A sum of squares for an Ising–XXZ model on a square

Each site has a spin ½ with Pauli matrices X, Y, Z, and a string is a product of these. Enclose the lowest eigenvalue E₀ of
  (a) H = Z₁Z₂ + Z₁Z₄ + Z₂Z₃ + Z₃Z₄ + X₂X₃ + Y₂Y₃ + X₁X₄ + Y₁Y₄
  (b) H = 2Z₁Z₂ + 2Z₁Z₄ + 2Z₂Z₃ + 2Z₃Z₄ + X₁X₄ + Y₁Y₄ + X₂X₃ + Y₂Y₃

Bounds are rounded outwards (lower ones down, upper ones up). Percentages come from the rounded numbers as printed.

(a) Giving each term its own lowest eigenvalue, E₀ ≥ −8. The aim is to write the energy as a constant plus squares A†A, whose means cannot be negative. H is unchanged by the site permutations (1 2)(3 4) and (1 3)(2 4). Average the ground state over the group that these generate, and write ≃ between operators that then have equal means. Then H ≃ 2Z₁Z₂ + 2Z₁Z₄ + 2X₁X₄ + 2Y₁Y₄. In A†A, two strings with real coefficients leave a cross term only if they commute, and a relative factor i reverses that. Take
  A₁ = 4Z₂Z₃ + 4iZ₁X₂Y₃ − 4iX₁Z₃Y₄ + 9Z₁Z₃
    A₁†A₁ = 129 + 72Z₁Z₂ + 32Y₁X₂X₃Y₄ + 72X₂X₃ + 72Y₁Y₄ ≃ 129 + 72Z₁Z₂ + 32X₁Y₂Y₃X₄ + 72X₁X₄ + 72Y₁Y₄
Let W = A₁†A₁, and compare it with the energy term by term:
operator | coefficient in W | in 36H
Z₁Z₂ | 72 | 72
Z₁Z₄ | 0 | 72
X₁X₄ | 72 | 72
Y₁Y₄ | 72 | 72
X₁Y₂Y₃X₄ | 32 | 0
1 | 129 | 0
So 36H ≃ W − 129 + 72Z₁Z₄ − 32X₁Y₂Y₃X₄. As ⟨W⟩ ≥ 0 and no string's mean exceeds 1 in size, E₀ ≥ (−129 − 72 − 32)/36 = −233/36 ≥ −6.4723.

For an upper bound, start from the state with X₂X₃ = Z₂Z₃ = X₁X₄ = Y₁Y₄ = −1. With c = cos θ and s = sin θ, U = exp(iθG/2) has U†PU = cP + i·sPG if P anticommutes with G. Apply U for
  G = Y₁Z₂X₄, c₁ = 15/17, s₁ = 8/17
Only products of the fixed strings have nonzero means in the starting state, so ⟨Z₁Z₂⟩ = ⟨Z₃Z₄⟩ = −s₁ = −8/17, ⟨Z₁Z₄⟩ = ⟨Z₂Z₃⟩ = −1, ⟨X₂X₃⟩ = ⟨Y₂Y₃⟩ = ⟨X₁X₄⟩ = ⟨Y₁Y₄⟩ = −c₁ = −15/17. This gives ⟨H⟩ = −8/17 − 1 − 1 − 8/17 − 15/17 − 15/17 − 15/17 − 15/17 = −110/17 ≤ −6.4705.

Hence −6.4723 ≤ E₀ ≤ −6.4705, a gap of 0.028% of the trial energy's depth below the spectrum's mean (at 0). Numerically (uncertified) E₀ ≈ −6.47214, so the upper bound has 91% of the slack.

(b) Term by term, E₀ ≥ −12. Average as before. Then H ≃ 4Z₁Z₂ + 4Z₁Z₄ + 2X₁X₄ + 2Y₁Y₄. Take
  A₁ = 3 + 2Z₁Z₂ + X₁X₄ + Y₂Y₃
    A₁² = 15 + 12Z₁Z₂ + 6X₁X₄ + 6Y₂Y₃ + 2X₁Y₂Y₃X₄ ≃ 15 + 12Z₁Z₂ + 6X₁X₄ + 6Y₁Y₄ + 2X₁Y₂Y₃X₄
Let W = A₁²:
operator | in W | in 3H
Z₁Z₂ | 12 | 12
Z₁Z₄ | 0 | 12
X₁X₄ | 6 | 6
Y₁Y₄ | 6 | 6
X₁Y₂Y₃X₄ | 2 | 0
1 | 15 | 0
So 3H ≃ W − 15 + 12Z₁Z₄ − 2X₁Y₂Y₃X₄. Thus E₀ ≥ (−15 − 12 − 2)/3 = −29/3 ≥ −9.6667.

For an upper bound, take these blocks side by side (unnormalized, with Z = 1 on ↑):
  4|↑↓⟩ − |↓↑⟩ on sites 1 and 4, with ⟨Z₁⟩ = 15/17, ⟨Z₄⟩ = −15/17, ⟨X₁X₄⟩ = ⟨Y₁Y₄⟩ = −8/17, ⟨Z₁Z₄⟩ = −1
  |↑↓⟩ − 4|↓↑⟩ on sites 2 and 3, with ⟨Z₂⟩ = −15/17, ⟨Z₃⟩ = 15/17, ⟨X₂X₃⟩ = ⟨Y₂Y₃⟩ = −8/17, ⟨Z₂Z₃⟩ = −1
A term's mean is the product of its parts' means in the blocks. This gives ⟨H⟩ = 2·(15/17)·(−15/17) + 2·(−1) + 2·(−1) + 2·(15/17)·(−15/17) − 8/17 − 8/17 − 8/17 − 8/17 = −2600/289 ≤ −8.9965.

Hence −9.6667 ≤ E₀ ≤ −8.9965, a gap of 7.4% of the trial energy's depth below the spectrum's mean (at 0). Numerically E₀ ≈ −9.6569, so the upper bound has 99% of the slack.